Ground-state conditions on ⟨Z⟩ for the spin-1/2 anisotropic XY model in a field on the simplex-decorated martini lattice, J = (1, 1, 1, 1, 1), η = −0.5, h = 0.8

Spins 1/2 with Pauli matrices X, Y, Z sit on the infinite martini lattice with every site replaced by a fully connected group of sites, one for each of its bonds. Its 2D cell has twelve sites (A1 to A3, B1 to B6, C1 to C3), and C2(0,−1) is C2 shifted by (0,−1) cells. Each cell's 18 bonds form five symmetry classes:
class 1, J₁ = 1: A1–B1, A1–B3, A2–B2, A2–B4, A3–B5, A3–B6 (making three-site paths)
class 2, J₂ = 1: B1–B3, B2–B4, B5–B6 (making dimers)
class 3, J₃ = 1: C1–C2, C1–C3, C2–C3 (making triangles)
class 4, J₄ = 1: B1–B2, B3–B5, B4–B6 (making dimers)
class 5, J₅ = 1: A1–C2(0,−1), A2–C1, A3–C3(−1,0) (making dimers)
H = Σ J (XᵢXⱼ + η YᵢYⱼ) − h Σ Zᵢ counts each bond once, with η = −0.5 and h = 0.8. Bound m(B), the mean of ⟨Z⟩ over the B sites, from both sides, for every periodic state that has the least energy per site, e.

Bounds and ranges are rounded outwards (lower ends down, upper ends up), and a tiny safety margin can shift even round values. Widths and percentages come from the printed numbers.

Let x₁, x₂, x₃, x₄, x₅ be the means of ⟨XX⟩ over each class, y₁, y₂, y₃, y₄, y₅ those of ⟨YY⟩ over each class and m(A), m(B), m(C) those of ⟨Z⟩ over each letter's sites. Then e = 0.5 x₁ + 0.25 x₂ + 0.25 x₃ + 0.25 x₄ + 0.25 x₅ − 0.25 y₁ − 0.125 y₂ − 0.125 y₃ − 0.125 y₄ − 0.125 y₅ − 0.2 m(A) − 0.4 m(B) − 0.2 m(C). A ground state is stationary, ⟨[H, O]⟩ = 0 for any local O. It is also stable, ⟨P†[H, P]⟩ ≥ 0, as no local operator P can lower its energy (Bratteli–Kishimoto–Robinson). Both conditions are linear in the state, so they survive averaging over symmetries.

Call B1 site 0 and its neighbours A1, B3, B2 sites 1 to 3. Then
  [H, X₀]/2i = −0.8 Y₀ + 0.5 Z₀Y₁ + 0.5 Z₀Y₂ + 0.5 Z₀Y₃
  [H, Y₀]/2i = 0.8 X₀ + Z₀X₁ + Z₀X₂ + Z₀X₃
For P = aX₀ + ibY₀, stability reads a²(0.8 m(B) + 0.5 y₁ + 0.5 y₂ + 0.5 y₄) + 2ab(−0.8) + b²(0.8 m(B) − x₁ − x₂ − x₄) ≥ 0 for all real a and b. In particular a = ±b gives 1.6 m(B) + 0.5 y₁ + 0.5 y₂ + 0.5 y₄ − x₁ − x₂ − x₄ − 1.6 ≥ 0 and 1.6 m(B) + 0.5 y₁ + 0.5 y₂ + 0.5 y₄ − x₁ − x₂ − x₄ + 1.6 ≥ 0.
Stationarity of Y₀X₁, with equivalent strings merged and C2(0,−1) as site 4, is
  m(B) + 0.5 m(A) + 0.8 x₁ − 0.8 y₁ + 0.5 ⟨Y₀Z₁Y₂⟩ + 0.5 ⟨Y₀Z₁Y₄⟩ + ⟨Z₀X₁X₂⟩ + ⟨Z₀X₁X₃⟩ = 0.

Any state bounds e from above. These repeat a unit along the given cell vectors, perhaps with commuting or disjoint gates on top, so that interval arithmetic can evaluate them on the infinite lattice.
optimized unit | repeated by | e ≤
twelve unentangled spins | (1,0) (0,1) | −1.0598
twelve spins with 18 commuting gates exp(−iθSᶻSᶻ), one a bond, in local axes | (1,0) (0,1) | −1.3491
one 12-site cluster | (1,0) (0,1) | −1.3425
one 15-site and one 9-site cluster joined by four 4-site gates | (1,0) (1,−2) | −1.4032

The matrix ⟨P†Q⟩ over any list of operators is positive semidefinite in every state. A ground state averaged over symmetries keeps its energy, so entries can be equated under translations and 6 point operations, and many vanish or coincide by spin symmetries and time reversal. Optimizing over the remaining entries, or moments, is a semidefinite program, whose dual certificate is verified in interval arithmetic. Lists are centred on A1, B1 and C1, with 1 included, and reach is the sum of an operator's sites' distances from the centre, in bonds. This positivity uses X, Y, Z to reach 3 (42+39+42); H's own bond strings to reach 3 (16+16+16); other Pauli strings on bonds to reach 2 (28+28+28); products of spins two steps apart to reach 2 (54+54+54). Stability uses X, Y, Z to reach 2 (24+24+24); bond strings to reach 1 (27+27+27). The equations come from those short products O of two listed operators whose commutator needs no new moment. Each row minimizes and maximizes m(B), and also e where no trial energy is assumed.
row | constraints | moments | equations | m(B) | width, of the possible 2 | e | seconds for m(B)
1 | positivity, and e at most the unentangled state's | 1197 | 0 | −0.333 to 1.000 | 67% | ≥ −1.4162 | 2
2 | positivity, and e at most the best trial state's | 1197 | 0 | 0.482 to 0.754 | 14% | ≥ −1.4162 | 2
3 | positivity and stationarity, with no trial state | 1197 | 54 | −0.723 to 0.730 | 73% | −1.4157 to 1.6851 | 2
4 | row 3, and stability for P on one site | 1197 | 54 | −0.100 to 0.720 | 41% | −1.4157 to −0.7999 | 3
5 | row 3, and stability for sums of one-site operators | 1233 | 66 | 0.012 to 0.718 | 35% | −1.4157 to −0.7999 | 3
6 | row 5, with bond strings in those sums | 1477 | 150 | 0.456 to 0.693 | 12% | −1.4157 to −1.2736 | 4
7 | row 6 without stationarity | 1477 | 0 | 0.414 to 0.708 | 15% | −1.4162 to −1.2573 | 4
8 | row 6, and e at most the best trial state's | 1477 | 150 | 0.579 to 0.682 | 5.2% | ≥ −1.4157 | 4
9 | row 8 with longer lists | 3573 | 352 | 0.622 to 0.665 | 2.2% | ≥ −1.4096 | 37

Row 9 takes H's own bond strings to reach 4 (18+18+18); other Pauli strings on bonds to reach 4 (63+63+63); products of spins two steps apart to reach 3 (72+72+72); three-spin products to reach 2 (81+81+81) for positivity and X, Y, Z to reach 3 (42+39+42); bond strings to reach 2 (36+36+36) for stability. The trial energy alone (row 2) leaves a window of 0.272, stability and stationarity alone (row 6) leave 0.237, and together (row 8) they leave 0.103. With no wavefunction at all, the conditions prove e ≤ −1.2736, which beats the unentangled state but not the best one.

The rows' certificates aren't printed. Row 9 gives the best lower bound on e, and a trial state the best upper one. So −1.4096 ≤ e ≤ −1.4032, which is 0.3434 to 0.3498 below the unentangled state's −1.0598. Diagonalizing 12 sites with periods (1,0) (0,1) gives an uncertified −1.4094.
The result is 0.622 ≤ m(B) ≤ 0.665, from row 9. The unentangled state has 0.583, which is ruled out, and the best trial state has 0.657. Row 8 also bounds other symmetry-averaged means:
mean | proved range
x₁ | −0.375 to −0.232
x₂ | −0.437 to −0.161
x₃ | −0.320 to −0.264
XX on A1–C1(0,−1) (2 steps apart) | 0.049 to 0.220
XX on A1–B2 (2 steps apart) | 0.005 to 0.279
XX on A1–A2(0,−1) (3 steps apart) | −0.245 to 0.129

At other fields, row 6 needs no trial state to give:
h | m(B) | e | width of e's range, relative to its lower end
0.2 | −0.449 to 0.568 | −1.1422 to −0.5899 | 48%
0.4 | −0.266 to 0.608 | −1.2037 to −0.7196 | 40%
0.6 | 0.154 to 0.650 | −1.2981 to −1.0065 | 22%
1 | 0.620 to 0.734 | −1.5493 to −1.4819 | 4.4%
1.2 | 0.715 to 0.771 | −1.6948 to −1.6605 | 2.0%
1.6 | 0.813 to 0.829 | −2.0107 to −2.0000 | 0.53%